Solvable potentials from below for a linear-plus-quadratic potential in three dimensions

(a) A particle in three dimensions has H = −∇² + V with V = 4r² + r (ħ²/2m = 1). E₀ < E₁ < … are its levels with angular momentum ℓ = 3. Bound the first levels from below, each by its own solvable potential, and enclose the spacing E₁ − E₀.
(b) As in (a), with V = 4r² + 2r.

Bounds are rounded outwards (lower ones down, upper ones up). Percentages and bounds on E₁ − E₀ come from the rounded numbers as printed.

(a) Writing ψ = r³Yf(r), with Y a spherical harmonic, makes f a radial function in 9 dimensions, with ∇²f = f″ + 8f′/r and weight r⁸.

By the min–max principle, V ≥ V₀ + C everywhere puts each level at least C above the matching level of V₀. The best V₀ can differ for each n.

Level n = 0. The isotonic potential V₀ = 4r² − 34/(25r²) has levels eₙ = 2(4n + 43/5). Since
  r²(V − V₀ − 25/12) = r³ − 25r²/12 + 34/25 = r(r − 4/3)² + (7/12)(r − 32/21)² + 26/4725 ≥ 0
min–max gives E₀ ≥ 86/5 + 25/12 = 1157/60.

Level n = 1. With the same comparison to V₀ = 4r² − 34/(25r²), min–max gives E₁ ≥ 126/5 + 25/12 = 1637/60.

Level n = 2. The isotonic potential V₀ = 4r² − 27/(16r²) has levels eₙ = 2(4n + 17/2). Since
  r²(V − V₀ − 9/4) = r³ − 9r²/4 + 27/16 = (r − 3/2)²(r + 3/4) ≥ 0
min–max gives E₂ ≥ 33 + 9/4 = 141/4.

Upper bounds. The eigenvalues of H on any two-dimensional subspace, its Ritz values, lie above E₀ and E₁ in turn. Take φ = r^(9/2) e^(−6r) and the orthogonal χ = (r − 3/2)φ. Matrix elements are taken as (g, Hh) = ∫(g′h′ + Vgh). Averaging over the normalized φ², ⟨rⁿ⁺¹⟩/⟨rⁿ⟩ = (n + 18)/12, so ⟨1/r²⟩ = 9/17, ⟨1/r⟩ = 12/17, ⟨r⟩ = 3/2, ⟨r²⟩ = 19/8, ⟨r³⟩ = 95/24 and ⟨r⁴⟩ = 665/96. Then
  (φ, Hφ) = ⟨4r² + r + 36 − 54/r + 81/(4r²)⟩ = 19/2 + 3/2 + 36 − 648/17 + 729/68 = 1333/68
  (φ, Hχ) = ⟨4r³ − 5r² + 69r/2 − 114 + 423/(4r) − 243/(8r²)⟩ = 95/6 − 95/8 + 207/4 − 114 + 1269/17 − 2187/136 = 14/51
  (χ, Hχ) = ⟨4r⁴ − 11r³ + 42r² − 687r/4 + 1165/4 − 783/(4r) + 729/(16r²)⟩ = 665/24 − 1045/24 + 399/4 − 2061/8 + 1165/4 − 2349/17 + 6561/272 = 2845/816
  ‖χ‖² = ⟨r² − 3r + 9/4⟩ = 19/8 − 9/2 + 9/4 = 1/8
The Ritz values solve (E − 1333/68)(E − 2845/102) = 1568/2601, so E₀ ≤ 9689/408 − √((1691/408)² + 1568/2601) < 19.54 and E₁ ≤ 9689/408 + √((1691/408)² + 1568/2601) < 27.97.

So 19.28 ≤ E₀ ≤ 19.54 and 27.28 ≤ E₁ ≤ 27.97, which gives 7.74 ≤ E₁ − E₀ ≤ 8.69. Numerically (not certified) the levels are 19.444, 27.688 and 35.904, so the lower bounds 19.28, 27.28 and 35.25 miss by 2.0%, 4.9% and 7.9% of the first spacing.

(b) Level n = 0. The isotonic potential V₀ = 4r² − 20/(9r²) has levels eₙ = 2(4n + 25/3). Since
  r²(V − V₀ − 39/10) = 2r³ − 39r²/10 + 20/9 = (r − 13/10)²(2r + 13/10) + 227/9000 ≥ 0
min–max gives E₀ ≥ 50/3 + 39/10 = 617/30.

Level n = 1. The isotonic potential V₀ = 4r² − 20/(9r²) has levels eₙ = 2(4n + 25/3). Since
  r²(V − V₀ − 31/8) = 2r³ − 31r²/8 + 20/9 = 2r(r − 5/4)² + (9/8)(r − 25/18)² + 5/96 ≥ 0
min–max gives E₁ ≥ 74/3 + 31/8 = 685/24.

Level n = 2. The isotonic potential V₀ = 4r² − 13/(4r²) has levels eₙ = 2(4n + 8). Since
  r²(V − V₀ − 22/5) = 2r³ − 22r²/5 + 13/4 = (r − 3/2)²(2r + 11/8) + (9/40)(r − 5/6)² ≥ 0
min–max gives E₂ ≥ 32 + 22/5 = 182/5.

Upper bounds. Take φ = r⁴ e^(−6r) and the orthogonal χ = (r − 17/12)φ. Averaging over the normalized φ², ⟨rⁿ⁺¹⟩/⟨rⁿ⟩ = (n + 17)/12, so ⟨1/r²⟩ = 3/5, ⟨1/r⟩ = 3/4, ⟨r⟩ = 17/12, ⟨r²⟩ = 17/8, ⟨r³⟩ = 323/96 and ⟨r⁴⟩ = 1615/288. Then
  (φ, Hφ) = ⟨4r² + 2r + 36 − 48/r + 16/r²⟩ = 17/2 + 17/6 + 36 − 36 + 48/5 = 314/15
  (φ, Hχ) = ⟨4r³ − 11r²/3 + 199r/6 − 105 + 88/r − 68/(3r²)⟩ = 323/24 − 187/24 + 3383/72 − 105 + 66 − 68/5 = 19/360
  (χ, Hχ) = ⟨4r⁴ − 28r³/3 + 1381r²/36 − 11375r/72 + 1001/4 − 153/r + 289/(9r²)⟩ = 1615/72 − 2261/72 + 23477/288 − 193375/864 + 1001/4 − 459/4 + 289/15 = 1889/540
  ‖χ‖² = ⟨r² − 17r/6 + 289/144⟩ = 17/8 − 289/72 + 289/144 = 17/144
The Ritz values solve (E − 314/15)(E − 7556/255) = 361/15300, so E₀ ≤ 2149/85 − √((1109/255)² + 361/15300) < 20.94 and E₁ ≤ 2149/85 + √((1109/255)² + 361/15300) < 29.64.

So 20.56 ≤ E₀ ≤ 20.94 and 28.54 ≤ E₁ ≤ 29.64, which gives 7.60 ≤ E₁ − E₀ ≤ 9.08. Numerically (not certified) the levels are 20.861, 29.350 and 37.783, so the lower bounds 20.56, 28.54 and 36.40 miss by 3.5%, 9.5% and 16% of the first spacing.